A two-dimensional donor in a disc with a magnetic field and a flux line: local-energy bounds

In effective atomic units, H = ½(−i∇ + A)² − 1/r acts in the 2D continuum region r < 1, with ψ = 0 at r = 1. The vector potential A_φ = r + 0.5/r describes a uniform field B = 2 and a line of 0.5 flux quanta at the centre. States go as e^(imφ). The wave function is regular at r = 0. Bound E, the second level with m = 0, from both sides. Levels are counted within that sector.

Bounds, including intermediate ones, are rounded outwards (lower ones down, upper ones up). Gaps and shortfalls come from the printed numbers.

Here ½(m/r + A_φ)² = 0.125/r² + 0.5 + ½r², so the kinetic energy has angular momentum 1/2. The terms 0.5 + ½r² are at least 0.5. Removing the wall at r = 1 lowers every level, to the Coulomb level n = 1/2 + 3/2 = 2, so E ≥ −1²/(2·2²) + 0.5 = 0.3750. A share 0.16 of the kinetic energy holds −1/r above its level n = 1, −0.5/0.16. The other 0.84 sees the empty cavity, whose second level exceeds 19.73, so E ≥ 0.84·19.73 − 0.5/0.16 + 0.5 ≥ 13.94. The tangent 1/r ≤ (3/32)/r² + 8/3 turns the empty cavity's Bessel order 1/2 into 1/4. That function's second positive zero exceeds 5.906, so E ≥ 5.906²/2 − 8/3 + 0.5 ≥ 15.27.

Put r = x and write the radial function as r^(1/2) f(x). On 0 < x < 1,
  Hf = [−x f″ − 2f′ − (2 − x − x³)f]/(2x).
The boundary condition is f(1) = 0. Any such f with one simple node and a bounded local energy e = Hf/f is the second eigenfunction of H − e, with eigenvalue 0, so E lies between the extremes of e. The node is put at x = 9/19. For e to stay finite, f needs f′(0) = −f(0) (the cusp), f″(1) = −2f′(1) and f″(9/19) = −(38/9)f′(9/19).

The simplest choice is f = 239841 − 239841x − 1770966x² + 3383534x³ − 1888011x⁴ + 275443x⁵ = (1 − x)(9 − 19x)(26649 + 56259x − 78005x² + 14497x³). Then e = (1260591 − 222641x − 80350x² + 70756x³ − 78005x⁴ + 14497x⁵)/(53298 + 112518x − 156010x² + 28994x³), which is least near x = 0.49 and greatest at x = 1, so 15.27 ≤ E ≤ 24.87.

Degree 6 allows:
  f = (1 − x)(9 − 19x)(567 + 1197x − 937x² − 1225x³ + 798x⁴) = 5103 − 5103x − 31176x² + 37954x³ + 23679x⁴ − 45619x⁵ + 15162x⁶,
  f′ = −5103 − 62352x + 113862x² + 94716x³ − 228095x⁴ + 90972x⁵,
  f″ = −62352 + 227724x + 284148x² − 912380x³ + 454860x⁴,
  2x·Hf = 202365x − 398199x² − 575561x³ + 1354063x⁴ − 553063x⁵ − 37989x⁶ + 38841x⁷ − 45619x⁸ + 15162x⁹,
  e = (22485 + 25709x − 31436x² − 1624x³ − 139x⁴ − 1225x⁵ + 798x⁶)/(1134 + 2394x − 1874x² − 2450x³ + 1596x⁴).
Expand both polynomials in x^j(1 − x)^(6 − j):
j | numerator | denominator | ratio
0 | 22485 | 1134 | 19.83
1 | 160619 | 9198 | 17.46
2 | 434384 | 27106 | 16.03
3 | 579422 | 36674 | 15.80
4 | 400738 | 23952 | 16.73
5 | 131336 | 7120 | 18.45
6 | 14568 | 800 | 18.21
The denominators are positive, so f has no other zero and e is a weighted mean of the ratios. Rows 3 and 0, rounded outwards, prove 15.79 ≤ E ≤ 19.83.

Degree 8 does better:
  f = (1 − x)(9 − 19x)(567 + 1197x − 484x² − 1874x³ + 167x⁴ + 1397x⁵ − 570x⁶) = 5103 − 5103x − 27099x² + 19429x³ + 44779x⁴ − 27709x⁵ − 41073x⁶ + 42503x⁷ − 10830x⁸,
  f′ = −5103 − 54198x + 58287x² + 179116x³ − 138545x⁴ − 246438x⁵ + 297521x⁶ − 86640x⁷,
  f″ = −54198 + 116574x + 537348x² − 554180x³ − 1232190x⁴ + 1785126x⁵ − 606480x⁶,
  2x·Hf = 177903x − 184053x² − 956434x³ + 756038x⁴ + 1798164x⁵ − 2306302x⁶ + 698460x⁷ + 36454x⁸ − 51903x⁹ + 42503x¹⁰ − 10830x¹¹,
  e = (19767 + 41047x − 20299x² − 65803x³ + 37929x⁴ + 663x⁵ − 403x⁶ + 1397x⁷ − 570x⁸)/(1134 + 2394x − 968x² − 3748x³ + 334x⁴ + 2794x⁵ − 1140x⁶).
Expand both polynomials in x^j(1 − x)^(8 − j):
j | numerator | denominator | ratio
0 | 19767 | 1134 | 17.431
1 | 199183 | 11466 | 17.372
2 | 820506 | 47542 | 17.259
3 | 1781342 | 104222 | 17.092
4 | 2224764 | 130244 | 17.082
5 | 1631966 | 94584 | 17.254
6 | 682108 | 39272 | 17.369
7 | 148952 | 8720 | 17.082
8 | 13728 | 800 | 17.160
Rows 4 and 0, rounded outwards, prove 17.081 ≤ E ≤ 17.432.

The next level in the sector is Δ ≈ 24.3 higher. Polynomials that share a numerical solution's node, near x = 0.4740, are fitted to flatten e about its energy. Checked exactly, they give:
degree | lower | upper | gap/Δ | seconds
7 | 16.92 | 17.47 | 0.023 | 0.01
9 | 17.222 | 17.243 | 8.6e-4 | 0.02
11 | 17.23285 | 17.23326 | 1.7e-5 | 0.02
13 | 17.2330622 | 17.2330678 | 2.3e-7 | 0.06

At E ≈ 17.23 the eigenfunction's series begins 1 − x − 5.24x² + 3.66x³ + 8.46x⁴ − 4.68x⁵, and f/5103 begins 1 − x − 5.31x² + 3.81x³ + 8.78x⁴ − 5.43x⁵. The printed f of degree 8 has ⟨r⟩ ≈ 0.5040, against 0.5040 for the eigenfunction (both uncertified). Its bounds are 0.014 Δ apart, while its mean energy is only 1.4e-6 Δ above E (from unrounded values). With the node held at 9/19, the fit of degree 13 gives only 17.200 ≤ E ≤ 17.272, a gap of 0.0030 Δ. The comparison bounds fall short of the best upper bound by 0.69 Δ (free atom), 0.14 Δ (shared kinetic energy) and 0.081 Δ (inverse-square tangent).

Local-energy bounds on the same level with ∂ψ/∂r = −σψ at r = 1:
σ | lower | upper
0 | 8.370 | 8.371
1 | 9.432 | 9.433
10 | 14.234 | 14.235
∞ (ψ = 0) | 17.233 | 17.234